Lowest level of a polyomino of 14 squares with attractive walls

· A B · · ·
· · C D E F
G H I J K ·
· L M N · ·

In the union of these 14 unit squares, a particle has the energy ∫|∇ψ|² + ∮αψ², so that ∂ψ/∂n + αψ = 0 on the boundary. Here α = −2 on every wall. Bound the lowest eigenvalue λ, in the continuum. How does λ respond to a change of one wall?

Bounds are rounded outwards (lower ones down, upper ones up). Gaps come from the printed bounds.

A constant ψ gives λ ≤ (−2×22)/14 = −22/7. Along a straight run of squares, the energy per unit probability is at least the lowest level of an interval with the same length and end coefficients.

direction | runs | length | α at the ends | level ≥
along x | AB | 2 | −2, −2 | −4.266
along x | CDEF | 4 | −2, −2 | −4.006
along x | GHIJK | 5 | −2, −2 | −4.001
along x | LMN | 3 | −2, −2 | −4.039
along y | A, F, G | 1 | −2, −2 | −5.757
along y | BCIM | 4 | −2, −2 | −4.006
along y | DJN | 3 | −2, −2 | −4.039
along y | EK, HL | 2 | −2, −2 | −4.266

No square's two runs are cheaper than A's, so slicing gives λ ≥ −10.023.

From above, try a piecewise bilinear ψ with these corner values:

 · 15  2  3  ·  ·  ·
 · 15  1  0  0  0  0
 0  0  0  0  0  0  0
 0  0  0  0  0  0  ·
 ·  0  0  0  0  ·  ·

Summed over A to N, ∫|∇ψ|² = (1096 + 28 + 4 + 0 + 0 + 0 + 0 + 0 + 0 + 0 + 0 + 0 + 0 + 0)/6 = 188 and ∫ψ² = (2998 + 94 + 4 + 0 + 0 + 0 + 0 + 0 + 0 + 0 + 0 + 0 + 0 + 0)/36 = 86. The integral of ψ² is 1204/3 where α = −2. So λ ≤ −922/129 ≤ −7.147.

Hersch's method gives each shared edge its own number p, and adds p∫ψ² over that edge to the energy on one side and −p∫ψ² on the other, which changes nothing in total. Each square then separates into intervals with these Robin coefficients at their ends (α at walls), and λ is at least the lowest square's level. The table gives each interval's two coefficients and its ground state, with rounded constants and coordinates measured within the square, and adds up the exact levels, each rounded down.

square | x ends: ground state | y ends: ground state | level ≥
A | (−2, 2): exp(−2x) | (−2, −2): cosh(2.40y − 1.2) | −4.000 − 5.757 = −9.757
B | (−2, −2): cosh(2.40x − 1.2) | (2.4, −2): sinh(1.99y + 1.2) | −5.757 − 3.973 = −9.730
C | (−2, 2.3): sinh(1.99(1−x) + 1.3) | (3.6, −2.4): sinh(2.39y + 0.80) | −3.980 − 5.722 = −9.702
D | (−2.3, 1.9): cosh(2.30(1−x) + 1.2) | (1.7, −2): cosh(2.01y + 1.2) | −5.311 − 4.024 = −9.335
E | (−1.9, −2): cosh(2.36x − 1.1) | (1.5, −2): cosh(2.01y + 0.96) | −5.570 − 4.042 = −9.612
F | (2, −2): exp(2x) | (−2, −2): cosh(2.40y − 1.2) | −4.000 − 5.757 = −9.757
G | (−2, 2): exp(−2x) | (−2, −2): cosh(2.40y − 1.2) | −4.000 − 5.757 = −9.757
H | (−2, −2): cosh(2.40x − 1.2) | (1.9, −2): cosh(2.00y + 1.8) | −5.757 − 4.008 = −9.765
I | (2, 2.6): cos(1.80x − 0.84) | (2.9, −3.6): cosh(3.60y + 1.1) | 3.247 − 12.965 = −9.718
J | (−2.6, 1.1): cosh(2.61(1−x) + 0.45) | (1.8, −1.7): sinh(1.70y + 1.8) | −6.820 − 2.879 = −9.699
K | (−1.1, −2): cosh(2.17x − 0.56) | (−2, −1.5): cosh(2.24(1−y) − 0.81) | −4.697 − 5.026 = −9.723
L | (−2, 0.6): cosh(2.04(1−x) + 0.30) | (−2, −1.9): cosh(2.36(1−y) − 1.1) | −4.151 − 5.570 = −9.721
M | (−0.6, −0.1): cosh(0.907(1−x) − 0.11) | (−2, −2.9): cosh(2.98y − 0.81) | −0.823 − 8.867 = −9.690
N | (0.1, −2): cosh(2.06x + 0.049) | (−2, −1.8): cosh(2.32(1−y) − 1.0) | −4.244 − 5.406 = −9.650

Hence λ ≥ −9.765, set by H. Subdividing tightens this. Each row below uses the optimal p on its grid for the lower bound, and Rayleigh–Ritz with piecewise biquadratic functions for the upper one. Graded parts grow as 1:3:5:… from both ends.

parts per side | numbers p | functions | lower | upper | gap/(−upper) | time
1 | 17 | 79 | −9.756 | −9.639 | 1.2% | 8 ms
2 equal | 90 | 269 | −9.734 | −9.708 | 0.27% | 20 ms
4 graded | 404 | 985 | −9.7251 | −9.7192 | 0.061% | 50 ms
8 graded | 1704 | 3761 | −9.7224 | −9.7211 | 0.013% | 0.2 s
16 graded | 6992 | 14689 | −9.72165 | −9.72136 | 0.0030% | 0.8 s

With a single wall changed, the same two methods give these enclosures of λ, for seven of the 16 walls.

wall | α | lower | upper
top of DEF | −2 → 0 | −9.722 | −9.721
bottom of F | −2 → 0 | −9.722 | −9.721
bottom of G | −2 → 0 | −9.722 | −9.721
right of B | −2 → 0 | −9.704 | −9.703
left of L | −2 → 0 | −9.722 | −9.721
right of N | −2 → 0 | −9.722 | −9.721
right of K | −2 → 0 | −9.722 | −9.721